Replacing the long-range repulsion in the cation of 6-aminofulvene by a short-range lower bound

The neutral parent is C₆H₇N, with the SMILES NC=C1C=CC=C1. Its seven heavy atoms, numbered in that order, have one π orbital each, and the seven bonds are 1–2–…–7 and 3–7. The Hamiltonian is H = −t Σ hᵢⱼ + Σ εᵢnᵢ + U Σ nᵢ↑nᵢ↓ + Σ Vᵢⱼ(nᵢ − zᵢ)(nⱼ − zⱼ), where hᵢⱼ = Σσ (c†ᵢσ cⱼσ + h.c.) hops along a bond. Here t = 2.4 eV and U = 8 eV. The site energy εᵢ is −8 eV on nitrogen 1, and 0 elsewhere. The core charge zᵢ is 2 on atom 1, and 1 elsewhere. The geometry is idealized as flat, with bonds of 1.4 Å, regular rings, radial bonds from the rings and 120° angles in the chains; 1–2–3–7 is trans. The last sum has each pair of atoms once. At r Å apart, Vᵢⱼ is the screened form U/(2√(1 + 0.6117r²)) rounded to 0.01 eV, which at the shortest distances gives 2.70 eV at 1.40 Å, 1.97 eV at 2.265 Å and 1.87 eV at 2.42 Å.

E₀ is the lowest energy of this finite Pariser–Parr–Pople model with seven π electrons. How much of the repulsion can a short-range model keep, while staying below it as an operator?

Bounds are rounded outwards (lower ones down, upper ones up), and the uniform repulsion W is rounded down. Errors come from the printed numbers.

Up to one-body terms the repulsion is ½Σᵢⱼ Vᵢⱼnᵢnⱼ, with Vᵢᵢ = U. Its rows are:
atom 1: 8.00, 2.70, 1.87, 1.60, 1.14, 1.06, 1.29
atom 2: 2.70, 8.00, 2.70, 1.82, 1.33, 1.33, 1.82
atom 3: 1.87, 2.70, 8.00, 2.70, 1.97, 1.97, 2.70
atom 4: 1.60, 1.82, 2.70, 8.00, 2.70, 1.97, 1.97
atom 5: 1.14, 1.33, 1.97, 2.70, 8.00, 2.70, 1.97
atom 6: 1.06, 1.33, 1.97, 1.97, 2.70, 8.00, 2.70
atom 7: 1.29, 1.82, 2.70, 1.97, 1.97, 2.70, 8.00

Put xᵢ = nᵢ − ρᵢ, with ρ = (1.61, 0.75, 1.06, 0.85, 0.95, 0.94, 0.84) rounded from the density of H's numerical ground state, so that Σxᵢ = 0; all eigenvalues below are on such neutral vectors. If V − W is positive semidefinite on them, dropping ½x·(V − W)x can only lower the energy. This is Onsager's argument, and it leaves the repulsion W and a one-body potential. The simpler model's ground state, tried in the full H, also gives an upper bound. A uniform on-site W can be as large as V's least eigenvalue, 4.705 eV, whose charge pattern is (0.21, −0.41, 0.69, −0.42, 0.17, 0.07, −0.31). With W = 4.7 eV, the dropped term's mean in H's numerical ground state is spread over V's eigenvectors as follows.

eigenvalue v | ⟨x²⟩ along it | ½(v − 4.7)⟨x²⟩
4.705 | 0.5685 | 0.001
4.846 | 0.5378 | 0.039
5.204 | 0.4416 | 0.111
6.156 | 0.2868 | 0.209
6.521 | 0.3009 | 0.274
8.565 | 0.1475 | 0.285

A small semidefinite program then chooses, for each of two ranges, a W that is positive semidefinite on neutral vectors and makes that mean nearly least, and V − W ⪰ 0 is checked exactly after rounding. The table has each entry where some W isn't 0.

atom or pair | V | W on-site | W up to one bond
1 | 8.00 | 5.61 | 6.75
2 | 8.00 | 4.54 | 5.90
3 | 8.00 | 4.50 | 5.31
4 | 8.00 | 4.61 | 5.78
5 | 8.00 | 5.00 | 5.80
6 | 8.00 | 4.67 | 5.81
7 | 8.00 | 5.01 | 5.72
1–2 | 2.70 | 0 | 1.15
2–3 | 2.70 | 0 | 0.36
3–4 | 2.70 | 0 | 0.40
3–7 | 2.70 | 0 | 0.40
4–5 | 2.70 | 0 | 0.66
5–6 | 2.70 | 0 | 0.53
6–7 | 2.70 | 0 | 0.66

Each interacting model's energy is certified by Cholesky factorization in every spin sector, in about 0.2 s. The best determinant found gives −21.225 eV, which is 0.967 eV above the last row's upper bound. Errors are measured from that bound, as shares of this correlation energy.

W | largest eigenvalue of V − W | dropped term's mean in H's state | Σ⟨nᵢ↑nᵢ↓⟩ in the simpler model | E₀ ≥ | E₀ ≤ | lower bound's error
none (Hartree) | 8.57 | 6.285 | 1.75 | −29.970 | −19.354 | 804%
uniform on-site | 3.87 | 0.919 | 1.44 | −23.157 | −22.142 | 100%
on-site | 3.61 | 0.791 | 1.45 | −23.027 | −22.143 | 86%
up to one bond | 1.52 | 0.199 | 1.41 | −22.396 | −22.186 | 21%
all of V | 0.00 | 0.000 | 1.39 | −22.193 | −22.192 | –

Cutting V off in the fluctuations x, while keeping the one-body potential, isn't safe. Taking U alone or U and the bonds' Vᵢⱼ as W leaves least eigenvalues of −3.30 and −3.45 eV in V − W, and gives energies of about −19.607 and −21.931 eV, both above E₀.